Two qubits with antisymmetric exchange, and one mode with tilted coupling

With Pauli matrices X, Y, Z and an untruncated oscillator a, in units of a's quantum,
H = Z₁ + Z₂ − 0.25(X₁Z₂ − Z₁X₂) + a†a + (0.8(X₁ + X₂) + 0.4(Z₁ + Z₂))(a + a†).
Bound the ground energy E from below, by sums of squares and by constraints on the ground state's moments.

Bounds are rounded outwards (lower ones down, upper ones up). Gaps and percentages come from the printed numbers.

H is real. A Ritz state with up to 20 quanta gives E ≤ −4.34521056, which is S ≈ 2.28 below the uncoupled level at −2.062. Dropping the square A†A with A = 0.8(X₁ + X₂) + 0.4(Z₁ + Z₂) + a leaves −1.6 + Z₁ + Z₂ − 1.28X₁X₂ − 0.89X₁Z₂ − 0.39Z₁X₂ − 0.32Z₁Z₂, so E ≥ −4.5506, a gap of 0.090 S.

Any other squares A†A may be dropped too, if what remains acts on the qubits alone. Letting A combine a, a† and qubit operators of the same symmetry gives −4.3558, closing 95% of that gap. Further terms in A, the best pair first, with the runners-up in brackets:
X₂a and X₂a†: −4.3480, 99% closed (in their place, the pair with X₁a would reach about −4.3492 and that with X₁X₂a −4.3524).
iY₂a and iY₂a†: −4.345260, 99.98% closed (in their place, the pair with Z₂a would reach about −4.345260 and that with iX₁Y₂a −4.346721).

Allowing every A that is linear in the oscillator is the same as minimizing ⟨H⟩ over moments of degree 2 with all ⟨A†A⟩ ≥ 0, and gives −4.3452117. An eigenstate also has ⟨[H, O]⟩ = 0.
A ground state has ⟨O†[H, O]⟩ ≥ 0 as well, since O cannot lower its energy. One case limits the fourth moment:
O = a²: ⟨1.6(X₁a†²a + X₂a†²a) + 0.8(Z₁a†²a + Z₂a†²a) + 2a†²a²⟩ ≤ 0.

In the table O runs over the products whose commutator fits the degree, and ⟨Oᵢ†[H, Oⱼ]⟩ is a positive matrix. A row keeps the bound from a subset of its constraints if that came out higher.
constraints | moments | lower bound | gap/S | time
degree 2: squares | 51 | −4.3452117 | 5.0e-7 | 10 ms
and [H, O] | 51 | −4.34521082 | 1.1e-7 | 10 ms
and O†[H, O] | 51 | −4.34521082* | 1.1e-7 | 30 ms
degree 4: squares alone | 125 | −4.3452117 | 5.0e-7 | 20 ms
and O†[H, O] for O = a² | 125 | −4.34521087 | 1.4e-7 | 30 ms
and [H, O] | 125 | −4.34521062 | 2.6e-8 | 40 ms
and O†[H, O] | 125 | −4.34521062* | 2.6e-8 | 0.1 s
*Proved, but the solver was too inaccurate to tell whether these constraints give more.
Squares of degree 4 alone gain nothing, as their quartic terms cannot cancel. The solver's residuals are bounded with the ground state's ‖aᵏψ‖ ≤ 2.4ᵏ, which follows from taking those powers for O. Maximizing ⟨H⟩ under the last row's constraints gives E ≤ −4.345162 with no trial state.

With ⟨H⟩ held below the Ritz bound, the sixth row encloses these moments of the equal mixture of ground states:
moment | first row's optimum (uncertified) | proved
⟨Z₁⟩ | −0.609 | [−0.6088, −0.6087]
⟨Z₂⟩ | −0.715 | [−0.7149, −0.7148]
⟨X₁Z₂⟩ | 0.562 | [0.5617, 0.5619]
⟨Z₁X₂⟩ | 0.417 | [0.4166, 0.4167]
⟨X₁a⟩ | −1.376 | [−1.3756, −1.3755]
⟨Z₁a⟩ | −1.027 | [−1.0272, −1.0271]
⟨X₂a⟩ | −1.223 | [−1.2232, −1.2231]
⟨Z₂a⟩ | −1.201 | [−1.2009, −1.2008]
⟨a²⟩ | 2.970 | [2.9701, 2.9702]